Weighted clusters for a compass-type model on the J₁–J₂ kagome lattice, K = (1, 0.5)

Spins 1/2 with Pauli matrices σ = (X, Y, Z) sit on the infinite J₁–J₂ kagome lattice. Its 2D cell has three sites (A1 to A3), and A2(−1,1) is A2 shifted by (−1,1) cells. Each cell's twelve bonds form two symmetry classes:
class 1, K₁ = 1: x-bonds A1–A2, A1–A2(−1,1), A1–A3, A1–A3(0,1), A2–A3, A2–A3(1,0) (first neighbours, making a connected net)
class 2, K₂ = 0.5: y-bonds A1–A2(−1,0), A1–A2(0,1), A1–A3(1,0), A1–A3(−1,1), A2–A3(0,1), A2–A3(1,−1) (second neighbours, making separate nets)
H = Σ K σᵞᵢσᵞⱼ counts each bond once. Here γ is the bond's own axis. Bound the ground-state energy per site, e.

Bounds are rounded outwards (lower ones down, upper ones up), and a tiny safety margin can shift even round values. Unless stated otherwise, gaps and percentages come from the printed numbers.

Let k₁, k₂ be the means of ⟨σᵞσᵞ⟩ over each class. Then e = 2k₁ + k₂. A site's half of its bonds splits by axis into anticommuting sums, with norms (2, 1) at A1. Their squares add, so e ≥ −√(2² + 1²) ≥ −2.2361.

Any state bounds e from above. These repeat a unit along the given cell vectors, perhaps with commuting or disjoint gates on top, so that interval arithmetic can evaluate them on the infinite lattice.
optimized unit | repeated by | e ≤
six unentangled spins | (1,0) (1,−2) | −0.8333
six spins with 24 commuting gates exp(−iθSᶻSᶻ), one a bond, in local axes | (1,0) (1,−2) | −0.8608
one 12-site cluster | (2,−2) (1,1) | −0.8531
one 13-site and one 11-site cluster joined by five 4-site gates | (2,0) (2,−4) | −0.8623

For Anderson's cluster bound, spread one cell's total couplings, 6 for k₁ and 3 for k₂, over the matching terms in a cluster, to make an operator W. Averaged over its symmetry copies, ⟨W⟩ = 3e in the ground state, so e ≥ λ/3 for its lowest eigenvalue λ. The weights can be tuned, and other terms added with weights that cancel over equivalent places, since neither changes that average. These are six of 50 clusters tried with tuned weights, each the best trade-off of bound and simplicity in its size range, except II, picked as a weaker contrast:
I, a class-1 triangle with two of its twelve neighbours: A1, A2, A3, A1(0,−1), A3(0,1)
II, a class-2 triangle with three of its 15 neighbours: A1, A2(−1,0), A3(−1,1), A3, A1(−1,0), A2(−1,1)
III, A1 with four of its eight neighbours and two further sites: A1, A2, A3, A3(0,1), A2(−1,1), A1(1,0), A1(−1,0)
IV, a class-1 triangle with six of its twelve neighbours: A1, A2, A3, A1(0,−1), A3(0,1), A2(−1,0), A2(−1,1), A1(−1,0), A3(−1,1)
V, a triangle with seven of its 13 neighbours and one further site: A1, A3, A2(−1,0), A3(−1,1), A2, A1(0,−1), A3(1,−1), A1(−1,0), A2(−1,1), A3(−1,0), A3(0,1)
VI, a square with eight of its 16 neighbours and two further sites: A1, A2, A1(1,0), A2(0,1), A3(1,0), A3(0,1), A3, A3(1,1), A1(0,1), A2(1,0), A1(1,−1), A2(−1,1), A3(2,−1), A3(−1,2)

The table has certified lower bounds on e, with the number of free weights in brackets. The gap is from a row's best bound to the best trial state's energy, relative to that energy's magnitude, 0.8623.
cluster | sites | bonds by class | equal weights | tuned weights | added pair terms | added four-site terms | gap | seconds
I | 5 | 5+2 | −1.6807 | −1.4132 (2) | −1.4132 (6) | none free | 64% | <0.1
II | 6 | 6+6 | −2.0559 | none free | none free | none free | 138% | 0.1
III | 7 | 6+6 | −1.0001 | −1.0001 (2) | −1.0001 (6) | none free | 16% | 0.4
IV | 9 | 12+8 | −1.3161 | −0.9642 (9) | −0.9604 (42) | not run | 11% | 0.9
V | 11 | 14+11 | −1.1789 | −0.9445 (12) | −0.9414 (63) | not run | 9.2% | 7
VI | 14 | 18+16 | −1.0735 | −0.9271 (8) | −0.9235 (51) | not run | 7.1% | 40
On VI, tuned weights close 69% of the gap from −1.0735 and added pair terms 1.7%. The 5 sites of I beat the 6 of II by 0.6427.

Number the sites of VI from 1 to 14. Each row's terms share its weight evenly.
for | terms | equal weight | mean in a ground state of that W | tuned weight
k₁ | 1–2, 3–4 | 2/3 | −0.915 | 0.514
k₁ | 1–6, 2–5, 3–5, 4–6 | 4/3 | −0.908 | 1.549
k₁ | 1–7, 2–7, 3–8, 4–8 | 4/3 | −0.026 | 0.947
k₁ | 1–12, 2–11, 3–10, 4–9 | 4/3 | −0.032 | 1.491
k₁ | 5–10, 5–11, 6–9, 6–12 | 4/3 | −0.029 | 1.499
k₂ | 1–4, 2–3 | 0.375 | −0.147 | 0.752
k₂ | 1–5, 2–6, 3–6, 4–5 | 0.75 | −0.159 | 1.581
k₂ | 7–11, 7–12, 8–9, 8–10 | 0.75 | −0.980 | 0.062
k₂ | 9–12, 10–11 | 0.375 | 0.973 | 0.228
k₂ | 9–14, 10–13, 11–13, 12–14 | 0.75 | −0.985 | 0.377
Equal weights let k₂ be −0.985 on 9–14 but 0.973 on the equivalent 9–12. Tuning gives these two terms the weights 0.094 and 0.11, and both means become −0.288 in a mixture of the tuned W's lowest states. With these rounded weights, interval Cholesky factorization proves W ≥ −2.7813, so e ≥ −0.9271.

That optimum still tells apart operators that the lattice makes equivalent. Added terms equalize the sets (a), (b) and (c) in turn, each the best of up to four tried, using eleven of the 43 further free weights.
set | added terms | mean just before its turn | weight
(a) | X₁X₄, X₂X₃ | 0.161 | 0.024
(a) | X₁X₅, X₂X₆, X₃X₆, X₄X₅ | 0.251 | 0.027
(a) | X₈X₉, X₈X₁₀, X₇X₁₁, X₇X₁₂ | 0.036 | −0.045
(a) | X₉X₁₂, X₁₀X₁₁ | 0.038 | −0.007
(a) | X₉X₁₄, X₁₀X₁₃, X₁₁X₁₃, X₁₂X₁₄ | 0.000 | 0.001
(b) | X₁X₈, X₂X₈, X₃X₇, X₄X₇ | 0.047 | 0.024
(b) | X₁X₁₀, X₃X₁₂, X₂X₉, X₄X₁₁ | −0.070 | −0.024
(b) | X₁X₁₄, X₂X₁₃, X₃X₁₃, X₄X₁₄ | −0.066 | 0.005
(b) | X₅X₉, X₆X₁₀, X₆X₁₁, X₅X₁₂ | −0.183 | −0.005
(c) | Z₁Z₄, Z₂Z₃ | 0.140 | 0.012
(c) | Z₁Z₅, Z₂Z₆, Z₃Z₆, Z₄Z₅ | 0.142 | 0.024
(c) | Z₈Z₉, Z₈Z₁₀, Z₇Z₁₁, Z₇Z₁₂ | 0.060 | −0.021
(c) | Z₉Z₁₂, Z₁₀Z₁₁ | 0.100 | −0.006
(c) | Z₉Z₁₄, Z₁₀Z₁₃, Z₁₁Z₁₃, Z₁₂Z₁₄ | 0.108 | −0.009
The ten earlier weights are now 0.588, 1.545, 0.999, 1.421, 1.447, 0.795, 1.657, 0.036, 0.195, 0.317. With this rounding, W ≥ −2.7712, so e ≥ −0.9238, a gain of 0.0033. With unrounded weights, the three steps bring 71%, 18% and 11% of the gain. The table's −0.9235 comes from a separate certificate, with all 51 free weights tuned to seven decimals.

The best lower bound is the table's entry for VI with added pair terms, whose certificate isn't printed. So −0.9235 ≤ e ≤ −0.8623, which is 0.0290 to 0.0902 below the unentangled state's −0.8333. Diagonalizing 12 sites with periods (2,0) (0,2) gives an uncertified −0.8874.
uncertified mean | optimum of cluster VI | best trial state | difference × coefficient in e
k₁ | −0.3188 | −0.3229 | −0.0082
k₂ | −0.2857 | −0.2165 | 0.0692
The last column adds up to 0.0610, which differs from cluster VI's gap of 0.0612 owing to rounding.

Retuning cluster V, without added terms, at other values of K₂ gives these bounds, beside its uncertified means:
K₂ | e ≥ | k₁ | k₂
−0.1 | −0.7610 | −0.33 | 0.50
0.1 | −0.7181 | −0.33 | −0.26
0.3 | −0.8279 | −0.33 | −0.28
0.7 | −1.0654 | −0.32 | −0.31
0.9 | −1.1893 | −0.31 | −0.31
1.3 | −1.4428 | −0.30 | −0.32
Used as a trial state at another K₂, the original ground state has energy e + (2k₂)(K₂ − 0.5), which can't be below that row's bound. Since e ≤ −0.8623, K₂ = 1.3 gives k₂ ≥ (−1.4428 + 0.8623)/1.6 ≥ −0.363 and K₂ = 0.1 gives k₂ ≤ (−0.7181 + 0.8623)/(−0.8) ≤ −0.180.